Weighted clusters for the spin-1/2 ring-exchange model on the Shastry–Sutherland lattice with centred triangles, J = (1, 1, 1, 1), K = 0.5

Spins 1/2 sit on the infinite Shastry–Sutherland lattice with centred triangles. Its 2D cell has eight sites (A1 to A4, B1 to B4), and A2(0,−1) is A2 shifted by (0,−1) cells. Each cell's 22 bonds form four symmetry classes:
class 1, J₁ = 1: A1–A2, A1–A2(0,−1), A1–A3, A1–A3(1,0), A2–A4, A2–A4(1,0), A3–A4, A3–A4(0,−1) (making a connected net)
class 2, J₂ = 1: A1–A4, A2–A3(1,1) (making dimers)
class 3, J₃ = 1: A1–B3, A2–B1, A3–B2, A4–B4 (spokes, making dimers)
class 4, J₄ = 1: A1–B1, A1–B2, A2–B3(0,1), A2–B4(1,0), A3–B3(−1,0), A3–B4(0,−1), A4–B1, A4–B2 (spokes, making squares)
H = Σ J Sᵢ·Sⱼ + K Σ R counts each bond once, with K = 0.5 and ħ = 1. Each cell has a term R on the rings A1–A2(0,−1)–A4(0,−1)–A3 and A1–A2–A4(1,0)–A3(1,0). It is the cyclic permutation of the four spins plus its inverse. Bound the ground-state energy per site, e.

Bounds are rounded outwards (lower ones down, upper ones up). Unless stated otherwise, gaps and percentages come from the printed numbers.

Let c₁, c₂, c₃, c₄ be the means of ⟨S·S⟩ over each class and r that of ⟨R⟩ over the rings. Then e = c₁ + 0.25 c₂ + 0.5 c₃ + c₄ + 0.125 r. One bond has S·S = −3/4, 1/4 at total spin 0, 1, with levels −0.75, 0.25. R lies between −2 and 2. Term by term, e ≥ −(11/4) × 0.75 − (1/4) × 1 = −2.3125.

Any state bounds e from above. These repeat a unit along the given cell vectors, perhaps with commuting or disjoint gates on top, so that interval arithmetic can evaluate them on the infinite lattice.
optimized unit | repeated by | e ≤
eight unentangled spins | (1,0) (0,1) | −0.3125 + 10⁻⁶
one 16-site cluster | (1,1) (1,−1) | −0.4679
one 16-site cluster joined by three 4-site and one 3-site gate | (1,0) (0,2) | −0.4906

For Anderson's cluster bound, spread one cell's total couplings, 8 for c₁, 2 for c₂, 4 for c₃, 8 for c₄ and 1 for r, over the matching terms in a cluster, to make an operator W. Averaged over its symmetry copies, ⟨W⟩ = 8e in the ground state, so e ≥ λ/8 for its lowest eigenvalue λ. The weights can be tuned, and other terms added with weights that cancel over equivalent places, since neither changes that average. These are five of 30 clusters tried with tuned weights, each the best trade-off of bound and simplicity in its size range, except III, picked as a weaker contrast:
I, a triangle with five of its eleven neighbours: A1, A2, B1, A4, B2, A3, A3(1,0), A4(1,0)
II, a triangle with seven of its eleven neighbours: A1, A2, B1, A4, B2, A3, B3, A3(1,0), A2(0,−1), A4(1,0)
III, a class-1 square with eight of its 16 neighbours: A1, A2, A4(1,0), A3(1,0), B1, B3, B2(1,0), B4(1,0), A4, A1(1,0), A2(0,−1), A3(1,1)
IV, A1 with its eight neighbours and four further sites: A1, B3, A4, A2(0,−1), A3(1,0), B4(1,−1), B1, B2, A4(1,−1), A2, A3, A4(1,0), A4(0,−1)
V, a class-2 bond with its ten neighbours and four further sites: A1, A4, B1, B2, A2, A3, B3, B4, A2(−1,0), A2(0,−1), A3(1,0), A3(0,1), A1(−1,0), A1(0,1), A4(1,0), A4(0,−1)

The table has certified lower bounds on e, with the number of free weights in brackets. The gap is from a row's best bound to the best trial state's energy, relative to 0.5219, that state's depth below the infinite-temperature energy 0.03125.
cluster | sites | bonds by class | equal weights | tuned weights | added pair terms | added four-site terms | gap | seconds
I | 8 | 7+1+2+4 | −0.8541 | −0.7194 (10) | −0.7158 (13) | −0.7038 (42) | 41% | 0.4
II | 10 | 8+2+3+6 | −0.7966 | −0.6689 (15) | −0.6528 (28) | not run | 31% | 0.6
III | 12 | 8+4+4+8 | −0.7817 | −0.7482 (2) | −0.7376 (3) | −0.7305 (9) | 46% | 0.7
IV | 13 | 12+2+4+8 | −0.7696 | −0.6267 (11) | −0.6184 (24) | not run | 24% | 4
V | 16 | 16+3+4+8 | −0.8217 | −0.6104 (6) | −0.6076 (14) | not run | 22% | 29
On V, tuned weights close 64% of the gap from −0.8217 and added pair terms 0.85%. The 10 sites of II beat the 12 of III by 0.0777.

Number the sites of V from 1 to 16. Each row's terms share its weight evenly.
for | terms | equal weight | mean in a ground state of that W | tuned weight
c₁ | 1–5, 1–6, 2–5, 2–6 | 2 | 0.103 | 5.29
c₁ | 1–10, 1–11, 2–9, 2–12 | 2 | 0.052 | 3.28
c₁ | 5–14, 5–15, 6–13, 6–16 | 2 | −0.317 | 0.02
c₁ | 9–13, 10–16, 11–15, 12–14 | 2 | −0.556 | −0.59
c₂ | 1–2 | 2/3 | 0.159 | 1.86
c₂ | 9–12, 10–11 | 4/3 | −0.004 | 0.14
c₃ | 1–7, 2–8 | 2 | −0.385 | 1.58
c₃ | 3–5, 4–6 | 2 | −0.336 | 2.42
c₄ | 1–3, 1–4, 2–3, 2–4 | 4 | −0.348 | 7.09
c₄ | 7–10, 7–11, 8–9, 8–12 | 4 | −0.282 | 0.91
r | 1–5–15–11, 1–10–16–6, 13–9–2–6, 14–5–2–12 | 1 | −1.277 | 1
Equal weights let c₁ be −0.556 on 9–13 but 0.103 on the equivalent 1–5. Tuning gives these two terms the weights −0.15 and 1.3, and both means become −0.177 in a mixture of the tuned W's lowest states. For total Sᶻ = 2, 3, 4, 5, 6, W's lowest levels are −4.8847, −4.8847, −4.8847, −4.8590, −4.8058, and no other sector goes below the least of them. With these rounded weights, interval Cholesky factorization proves W ≥ −4.8848, so e ≥ −0.6106. The table's −0.6104 comes from a separate certificate, with the weights tuned to seven decimals.

That optimum still tells apart operators that the lattice makes equivalent. Added terms equalize the sets (a), (b) and (c) in turn, each the best of up to four tried, using three of the eight further free weights.
set | added terms | mean just before its turn | weight
(a) | S·S on 9–10, 11–12 | −0.017 | −0.079
(a) | S·S on 13–14, 15–16 | 0.092 | 0.079
(b) | S·S on 1–9, 1–12, 2–10, 2–11 | −0.005 | 0.166
(b) | S·S on 9–14, 10–15, 11–16, 12–13 | −0.054 | −0.166
(c) | S·S on 3–11, 3–12, 4–9, 4–10 | 0.026 | 0.192
(c) | S·S on 7–15, 7–16, 8–13, 8–14 | −0.034 | −0.192
The eleven earlier weights are now 5.246, 3.292, 0.04, −0.578, 1.874, 0.126, 1.596, 2.404, 7.044, 0.956, 1. With this rounding, W ≥ −4.8717, so e ≥ −0.6090, a gain of 0.0016. With unrounded weights, the three steps bring 31%, 19% and 51% of the gain (101% in all, owing to rounding). The table's −0.6076 comes from a separate certificate, with all 14 free weights tuned to seven decimals.

The best lower bound is the table's entry for V with added pair terms, whose certificate isn't printed. So −0.6076 ≤ e ≤ −0.4906, which is 0.1781 to 0.2951 below the unentangled state's −0.3125. Diagonalizing 16 sites with periods (1,1) (1,−1) gives an uncertified −0.5396.
uncertified mean | optimum of cluster V | best trial state | difference × coefficient in e
c₁ | −0.1686 | −0.1781 | −0.0095
c₂ | 0.0863 | 0.1928 | 0.0266
c₃ | −0.1033 | 0.1019 | 0.1026
c₄ | −0.2781 | −0.3823 | −0.1042
r | −1.0463 | −0.2352 | 0.1014
The last column adds up to 0.1169, which differs from cluster V's gap of 0.1170 owing to rounding.

Retuning cluster IV, without added terms, at other values of K gives these bounds, beside some of its uncertified means:
K | e ≥ | r
−0.1 | −0.5216 | 0.49
0.1 | −0.5220 | −0.53
0.3 | −0.5670 | −1.12
0.7 | −0.6911 | −1.32
0.9 | −0.7580 | −1.36
1.3 | −0.8959 | −1.40
Used as a trial state at another K, the original ground state has energy e + (0.25 r)(K − 0.5), which can't be below that row's bound. Since e ≤ −0.4906, K = −0.1 gives r ≤ (−0.5216 + 0.4906)/(−0.15) ≤ 0.207.